XY network of six spins with a staggered mode

With Pauli matrices X, Y, Z, and no cut-off on the quanta, whose energy is the unit,
H = h + a†a + gV(a + a†), g = 0.4,
h = 0.25(X₁X₂ + Y₁Y₂ + X₂X₃ + Y₂Y₃ + X₂X₄ + Y₂Y₄ + X₂X₅ + Y₂Y₅ + X₂X₆ + Y₂Y₆ + X₃X₄ + Y₃Y₄ + X₃X₆ + Y₃Y₆ + X₄X₅ + Y₄Y₅ + X₄X₆ + Y₄Y₆ + X₅X₆ + Y₅Y₆),
V = Z₁ − Z₂ + Z₃ + Z₄ + Z₅ + Z₆.
Enclose the lowest energy E.

Bounds are rounded outwards (lower ones down, upper ones up). Gaps come from the printed numbers.

h has the lowest level −1.690. With |A|² = A†A, dropping |a + gV|² leaves h − 0.16V² ≥ −5.960, where
V² = 6 − 2(Z₁Z₂ − Z₁Z₃ − Z₁Z₄ − Z₁Z₅ − Z₁Z₆ + Z₂Z₃ + Z₂Z₄ + Z₂Z₅ + Z₂Z₆ − Z₃Z₄ − Z₃Z₅ − Z₃Z₆ − Z₄Z₅ − Z₄Z₆ − Z₅Z₆).
The bound ignores the commutators
C = [h, V] = i(X₁Y₂ − Y₁X₂ − X₂Y₃ + Y₂X₃ − X₂Y₄ + Y₂X₄ − X₂Y₅ + Y₂X₅ − X₂Y₆ + Y₂X₆),
D = [V, C] = −4(X₁X₂ + Y₁Y₂ + X₂X₃ + Y₂Y₃ + X₂X₄ + Y₂Y₄ + X₂X₅ + Y₂Y₅ + X₂X₆ + Y₂Y₆),
C†C = 10 − 2(Z₁Z₂ − X₁X₃ − Y₁Y₃ − X₁X₄ − Y₁Y₄ − X₁X₅ − Y₁Y₅ − X₁X₆ − Y₁Y₆ + Z₂Z₃ + Z₂Z₄ + Z₂Z₅ + Z₂Z₆ − X₃X₄ − Y₃Y₄ − X₃X₅ − Y₃Y₅ − X₃X₆ − Y₃Y₆ − X₄X₅ − Y₄Y₅ − X₄X₆ − Y₄Y₆ − X₅X₆ − Y₅Y₆).

Eigenstates have ⟨[H, Va]⟩ = ⟨(C − V)a − gV²⟩ = 0. Adding cg times this and its adjoint turns the square into |a + g(1 − c)V − gcC|², and leaves h − g²[(1 + c²)V² − c(1 − c)D + c²C†C]. Its lowest level, a lower bound on E for any c, is at least −5.945 at c = 0.02, −5.940 at 0.03, −5.938 at 0.05, −5.969 at 0.1 and −6.053 at 0.15 (near the best of eleven values tried, 10 ms in all). For c = 0.05 the operator is
h − 0.1604V² + 0.0076D − 0.0004C†C = −0.9664 + 0.2196(X₁X₂ + Y₁Y₂ + X₂X₃ + Y₂Y₃ + X₂X₄ + Y₂Y₄ + X₂X₅ + Y₂Y₅ + X₂X₆ + Y₂Y₆) + 0.3216(Z₁Z₂ + Z₂Z₃ + Z₂Z₄ + Z₂Z₅ + Z₂Z₆) − 0.0008(X₁X₃ + Y₁Y₃ + X₁X₄ + Y₁Y₄ + X₁X₅ + Y₁Y₅ + X₁X₆ + Y₁Y₆ + X₃X₅ + Y₃Y₅) − 0.3208(Z₁Z₃ + Z₁Z₄ + Z₁Z₅ + Z₁Z₆ + Z₃Z₄ + Z₃Z₅ + Z₃Z₆ + Z₄Z₅ + Z₄Z₆ + Z₅Z₆) + 0.2492(X₃X₄ + Y₃Y₄ + X₃X₆ + Y₃Y₆ + X₄X₅ + Y₄Y₅ + X₄X₆ + Y₄Y₆ + X₅X₆ + Y₅Y₆).

The adiabatic bound works with the coordinate q = (a + a†)/2 instead. The zero-point energy of an oscillator of frequency κ gives a†a ≥ (1 − κ²)q² − (1 − κ)/2, and what is left can be minimized at each q. The lowest level of h + 0.8qV is concave in q, so it lies above its chords, and its slope is at most 4.8 in size. At q = 0, ±0.4, …, ±2.8 it is at least −1.691, −2.424, −4.17, −6.01, −7.88, −9.767, −11.663, −13.565. With κ = 0.05 the worst piece is −0.287 − 4.74q + 0.9975q² − 0.475, at q ≈ 2.376, so E ≥ −6.393. A finer and wider grid gives −6.393 at κ = 0.05, and a coherent state at q = 2.4 gives E ≤ −5.902.

Ritz gives −2.392 with 1 quantum, −3.431 with 2, −4.673 with 4, −5.666 with 8 and −5.90689 with 16. From below, E ≥ x if every 64×64 pivot Fₙ = h + n − x − (n + 1)g²VFₙ₊₁⁻¹V is positive, where a completed square shows Fₙ ≥ n/2 for large n. With that and Ritz at 43 quanta, E is in [−5.9075539, −5.9075538] (0.1 s). Relative to the shift from h's level (≈ 4.22) the gaps are 1.2% (square), 0.72% (commutator) and 12% (adiabatic).

uncertified means | h | V² | D | C†C
lowest level at c = 0 | −0.36 | 35.00 | 6.19 | 19.99
at c = 0.05 | −0.32 | 35.22 | 5.50 | 20.00
Ritz state, with ⟨a†a⟩ ≈ 5.6 | −0.27 | 35.43 | 4.66 | 20.00

As g varies, with the lower bounds on the left:
g | square | commutator (c) | adiabatic (κ) | E | coherent state
0.1 | −1.731 | −1.721 (0.25) | −1.791 (0.8) | [−1.711, −1.710] | −1.690
0.2 | −1.922 | −1.896 (0.1) | −2.292 (0.2) | [−1.861, −1.860] | −1.841
0.3 | −3.546 | −3.520 (0.05) | −3.952 (0.1) | [−3.481, −3.480] | −3.468
0.4 | −5.960 | −5.938 (0.05) | −6.393 (0.05) | [−5.908, −5.907] | −5.902
0.6 | −13.060 | −13.047 (0.02) | −13.529 (0) | [−13.030, −13.029] | −13.020
0.8 | −23.099 | −23.091 (0.01) | −23.580 (0) | [−23.080, −23.079] | −23.077